Bose–Hubbard model on the striped square lattice at filling 2/3

Each site of the infinite striped square lattice (rows of A sites alternate with rows of B sites) holds any number of bosons, n = b†b. An A site (1/2 of all) has 2 AA bonds and 2 AB bonds, and a B site has 2 AB bonds and 2 BB bonds.
H = −Σ_AA K_ij − 3 Σ_AB K_ij − 2 Σ_BB K_ij + Σ u_i, with K_ij = b_i†b_j + h.c. and u = 4n(n − 1), to which B sites add 8n.
Bound e, the lowest energy per site at mean density ⟨n⟩ = 2/3.

Bounds and percentage ranges are rounded outwards (lower ends down, upper ends up). Gaps and other percentages come from the printed numbers.

Anderson's bound writes H as a sum of overlapping cluster Hamiltonians h, each at least its lowest level. A chemical potential handles the density: replacing u by v = u + 1.76n shifts e by 88/75. Each h conserves N = Σ n, so small N can be diagonalized (levels at or near the minimum are rounded down, to certified floors). For the tail of large N, h is bounded by a sum of one-site floors, since ±K_ij ≤ n_i + n_j.
An AA bond has h = −K₁₂ + (1/8)(v₁ + v₂). On |1, 1⟩, |2, 0⟩ (symmetrized) it is [0.44, −2; −2, 1.44]. For N = 0…3 the lowest levels are 0, −0.78, −1.1216, −0.986. For whole n the floor is 0.5n² − 1.28n ≥ 0.3n − 1.16 on each end, so h ≥ 0.3N − 2.32, which is at least −1.12 from N = 4 on.
An AB bond, from A to B, has h = −3K₁₂ + (3/8)v₁ + 0.3v₂. On |0, 2⟩, |1, 1⟩, |2, 0⟩ it is [8.256, −3√2, 0; −3√2, 3.588, −3√2; 0, −3√2, 4.32]. For N = 0…3 the lowest levels are 0, −1.4132, −1.4132, −0.098. For whole n the floor is 1.5n² − 3.84n ≥ 3n − 7.68 on A and 1.2n² − 1.272n ≥ 3n − 3.744 on B, so h ≥ 3N − 11.424, which is at least 0.576 from N = 4 on.
A BB bond has h = −2K₁₂ + 0.2(v₁ + v₂). On |1, 1⟩, |2, 0⟩ (symmetrized) it is [3.904, −4; −4, 5.504]. For N = 0…2 the lowest levels are 0, −0.0481, 0.625. For whole n the floor is 0.8n² − 0.848n ≥ 2n − 2.496 on each end, so h ≥ 2N − 4.992, which is at least 1.008 from N = 3 on.
So e ≥ −88/75 + 1/2 × (−1.1216) − 1.4132 + 1/2 × (−0.0481) ≥ −3.172.

For the star of bonds around an A site, let h be 0.55u + 0.53n at the centre, plus the mean of 0.14u + 0.26n − K over its 2 AA neighbours, plus the mean of 0.27u + 0.82n − 2.76K over its 2 AB neighbours. For N = 0…8 the lowest levels are 0, −1.234, −1.701, −1.9101, −1.9104, −1.704, −1.3, −0.706, 0.077. For whole n the floor is 2.2n² − 5.43n ≥ 0.76n − 3.99 on the centre, 0.28n² − 0.65n ≥ 0.76n − 1.71 on each of 2 tips and 0.54n² − 0.43n ≥ 0.76n − 0.65 on each of 2 tips, so h ≥ 0.76N − 8.71, which is at least −1.87 from N = 9 on.
For the star of bonds around a B site, let h be 0.61u + 0.16n at the centre, plus the mean of 0.31u + 0.66n − 3.24K over its 2 AB neighbours, plus the mean of 0.12u + 0.47n − 2K over its 2 BB neighbours. For N = 0…6 the lowest levels are 0, −0.821, −1.329, −1.5513, −1.545, −1.342, −0.954, and none is below −0.387 from there to N = 11. For whole n the floor is 2.44n² − 2.64n ≥ 1.2n − 1.4 on the centre, 0.62n² − 1.91n ≥ 1.2n − 3.75 on each of 2 tips and 0.24n² − 0.525n ≥ 1.2n − 3.06 on each of 2 tips, so h ≥ 1.2N − 15.02, which is at least −0.62 from N = 12 on.
The stars add up to H with u replaced by u + 1.45n, so e ≥ −29/30 + 1/2 × (−1.9104) + 1/2 × (−1.5513) ≥ −2.698.

Trial states bound e from above. The best Gutzwiller product of one-site states that was found has probabilities P(0), P(1), … ≈ 0.304, 0.526, 0.155, 0.014, 0.001, <0.001, … with |⟨b⟩| = 0.89 on A, and 0.608, 0.337, 0.052, 0.003, <0.001, … with |⟨b⟩| = 0.66 on B. From its unrounded amplitudes, on-site energy 2.861 and hopping −5.223 give e ≤ −2.362. Products of clusters of 2 sites, holding 1/2 of the AB bonds, give −2.393. Those of 4 sites, holding 3/4 of the AB bonds, give −2.413.

In the table, a cluster's bonds first have equal weights within a class, each with its share of its ends. Then each u, n and bond gets its own weight. The chemical potential is optimized for every entry. Sectors up to the listed N are certified one by one, on symmetric states, which hold the lowest level by Perron–Frobenius. A double star is a bond and every bond that touches it. An asterisk means that the tail's floor is reached, so a higher N could do better. Gaps from the reweighted bounds to −2.413 are relative to T = 5.21, the size of the hopping energy in the cluster product.
clusters | sites | N ≤ | states in the largest sector | e ≥ (equal) | e ≥ (reweighted) | gap | seconds
bonds | 2, 2, 2 | 24 | 25 | −3.172 | −3.069 | 13% | 0.4
4-rings | 4 | 8 | 85 | −2.786 | −2.786 | 7.2% | 0.1
stars | 5, 5 | 12 | 588 | −2.740 | −2.697 | 5.5% | 1
two 4-rings on one bond | 6, 6, 6 | 12 | 3164 | −2.687 | −2.645 | 4.5% | 2
double stars | 8, 8, 8 | 15 | 59664 | −2.667 | −2.601* | 3.6% | 59

For the double stars, leaving the weights of n, of u or of the bonds unoptimized gives −2.611, −2.613 or −2.628. With all weights free, also making equivalent sites agree on every P(n) up to n = 4 gives −2.600. Thus −2.600 ≤ e ≤ −2.413, and the Gutzwiller bound is too high by 0.97% to 4.6% of T.

With the hopping scaled by s, using reweighted two 4-rings on one bond:
s | e ≥ | Gutzwiller e ≤ | its largest |⟨b⟩|
1/4 | 0.685 | 0.811 | 0.67
1/2 | −0.229 | 0.004 | 0.84
3/4 | −1.368 | −1.103 | 0.89
5/4 | −3.997 | −3.700 | 0.88
3/2 | −5.395 | −5.083 | 0.87
2 | −8.264 | −7.930 | 0.86
As e is concave in s, the true hopping energy at s = 1 is at least (−8.264 + 2.413)/1 = −5.851 and at most (−2.413 + 0.229)/0.5 = −4.368.